Bottom of the lowest band, from local energies, in a square lattice with plane group p4gm

A particle in the infinite continuum has H = −∇² + V, where

V = −8 C₁ + 4 C₂ − 6 C₃
C₁ = cos x cos y
C₂ = sin 2x sin y − sin x sin 2y
C₃ = cos 2x cos 2y

Lengths are in units of a/2π and energies of (2πħ/a)²/2m, for a square of side a. Reciprocal vectors G = (h, j) have integer entries, and |G|² = h² + j². Bound the least energy E₀, which is measured from V's mean.

Bounds are rounded outwards (lower ones down, upper ones up). Percentages come from the printed numbers.

Term by term V ≥ −(8×1 + 4×2 + 6×1) = −22, and subdividing the cell proves V ≥ v = −14.1. To improve on E₀ ≥ −14.1, write H = (∇ + ∇S)†·(∇ + ∇S) + ε, with S real and periodic. Here ε = V + ∇²S − |∇S|² is the local energy of exp(−S). The first term is nonnegative and annihilates exp(−S), so min ε ≤ E₀ ≤ max ε (Barta).

Build S from C₁, C₂ and C₃. Each symmetrized wave C below has −∇²C = tC, so its coefficient in ∇Cᵢ·∇Cⱼ is that in CᵢCⱼ times (tᵢ + tⱼ − t)/2.

wave | t | size at most
C₁ | 2 | 1
C₂ | 5 | 2
C₃ | 8 | 1
C₄ = cos 2x + cos 2y | 4 | 2
C₅ = cos 3x cos y + cos x cos 3y | 10 | 2
C₆ = sin 3x sin 2y − sin 2x sin 3y | 13 | 2
C₇ = cos 4x + cos 4y | 16 | 2
C₈ = sin 4x sin y − sin x sin 4y | 17 | 2
C₉ = cos 3x cos 3y | 18 | 1
C₁₀ = cos 4x cos 2y + cos 2x cos 4y | 20 | 2
C₁₁ = sin 4x sin 3y − sin 3x sin 4y | 25 | 2
C₁₂ = cos 4x cos 4y | 32 | 1

C₁² = 1/4 + (1/4) C₄ + (1/4) C₃, so |∇C₁|² = 1/2 − (1/2) C₃
C₁C₂ = −(1/4) C₂ + (1/4) C₆, so ∇C₁·∇C₂ = −(1/4) C₂ − (3/4) C₆
C₁C₃ = (1/4) C₁ + (1/4) C₅ + (1/4) C₉, so ∇C₁·∇C₃ = C₁ − C₉
C₂² = 1/2 − (1/2) C₁ − (1/4) C₄ + (1/2) C₅ − (1/4) C₇ − (1/2) C₉ + (1/4) C₁₀, so |∇C₂|² = 5/2 − 2 C₁ − (3/4) C₄ + (3/4) C₇ + 2 C₉ − (5/4) C₁₀
C₂C₃ = −(1/4) C₈ + (1/4) C₁₁, so ∇C₂·∇C₃ = (1/2) C₈ − (3/2) C₁₁
C₃² = 1/4 + (1/4) C₇ + (1/4) C₁₂, so |∇C₃|² = 2 − 2 C₁₂

For S = s₁C₁ + s₂C₂ + s₃C₃, ε has mean −0.5 s₁² − 2.5 s₂² − 2 s₃², and its terms include C₁ times −8 − 2 s₁ − 2 s₁s₃ + 2 s₂², C₂ times 4 − 5 s₂ + 0.5 s₁s₂ and C₃ times −6 − 8 s₃ + 0.5 s₁².

The coefficients −4, 0.8 and −0.75 would make ∇²S cancel V. Tuned for a term-by-term estimate, S = −3.4 C₁ + 0.2 C₂ − 0.01 C₃ gives
ε = −5.8802 − 1.188 C₁ + 2.66 C₂ − 0.14 C₃ + 0.03 C₄ − 1.02 C₆ − 0.03 C₇ + 0.002 C₈ − 0.012 C₉ + 0.05 C₁₀ − 0.006 C₁₁ + 0.0002 C₁₂.
The waves add up to at most 8.937 in size, so E₀ ≥ −14.82, which is no better than v.

Tuned for the true minimum, S = −2.8 C₁ + 0.37 C₂ − 0.14 C₃ gives
ε = −4.30145 − 2.9102 C₁ + 1.632 C₂ − 0.96 C₃ + 0.102675 C₄ − 1.554 C₆ − 0.102675 C₇ + 0.0518 C₈ + 0.5102 C₉ + 0.171125 C₁₀ − 0.1554 C₁₁ + 0.0392 C₁₂.
At (0, 0), ε ≈ −7.28, and subdivision proves −7.37 ≤ ε ≤ 2.2 everywhere.

Since min ε is concave in S, it can be maximized numerically, and then proved by subdivision. The listed waves join S in order of their terms' sizes in the last ε above. The shortfall is measured from the upper end of −6.91017 ≤ E₀ ≤ −6.91016, which Ritz's method and a Schur complement give in 476 fully symmetric functions (the ground state is positive, so it has that symmetry).

waves in S | rounded coefficients of C₁, C₂, C₃ | E₀ ≥ | relative shortfall | time
C₁, C₂ and C₃ | −2.8, 0.37, −0.15 | −7.31 | 5.8% | 43 ms
+ C₆, C₉ | −3.1, 0.41, −0.16 | −6.993 | 1.2% | 83 ms
+ C₄, C₁₀, C₁₁ | −3.3, 0.41, −0.03 | −6.938 | 0.40% | 0.2 s
+ C₅, C₇, C₈, C₁₂ | −3.4, 0.38, −0.06 | −6.9181 | 0.11% | 0.5 s

Second-order perturbation theory gives −8²×(1/4)/2 − 4²×(1/2)/5 − 6²×(1/4)/8 ≈ −10.73, which is provably too low, by about 55% of |E₀|.

Scale V by λ, and compare the first row's bound and relative shortfall with those of the Schur complement on the 5 functions of least t, which lowers λV among the rest to a floor proved afresh for each λ. Barta's bounds use the unrounded coefficients.

λ | E₀ at most | floor of λV | rounded coefficients in S | Barta | Schur
0.25 | −0.6722 | −3.51 | −0.91, 0.15, −0.11 | −0.905 (35%) | −0.6813 (1.4%)
1 | −6.91016 | −14.1 | −2.8, 0.37, −0.15 | −7.31 (5.8%) | −8.89 (29%)
4 | −40.85 | −56.1 | −7.0, 0.43, −0.12 | −41.07 (0.54%) | −58.0 (42%)
16 | −192.8302 | −225 | −16, 0.5, 0.2 | −192.8377 (0.0039%) | −261 (35%)

Barta's bound is the higher only at λ = 1, 4 and 16.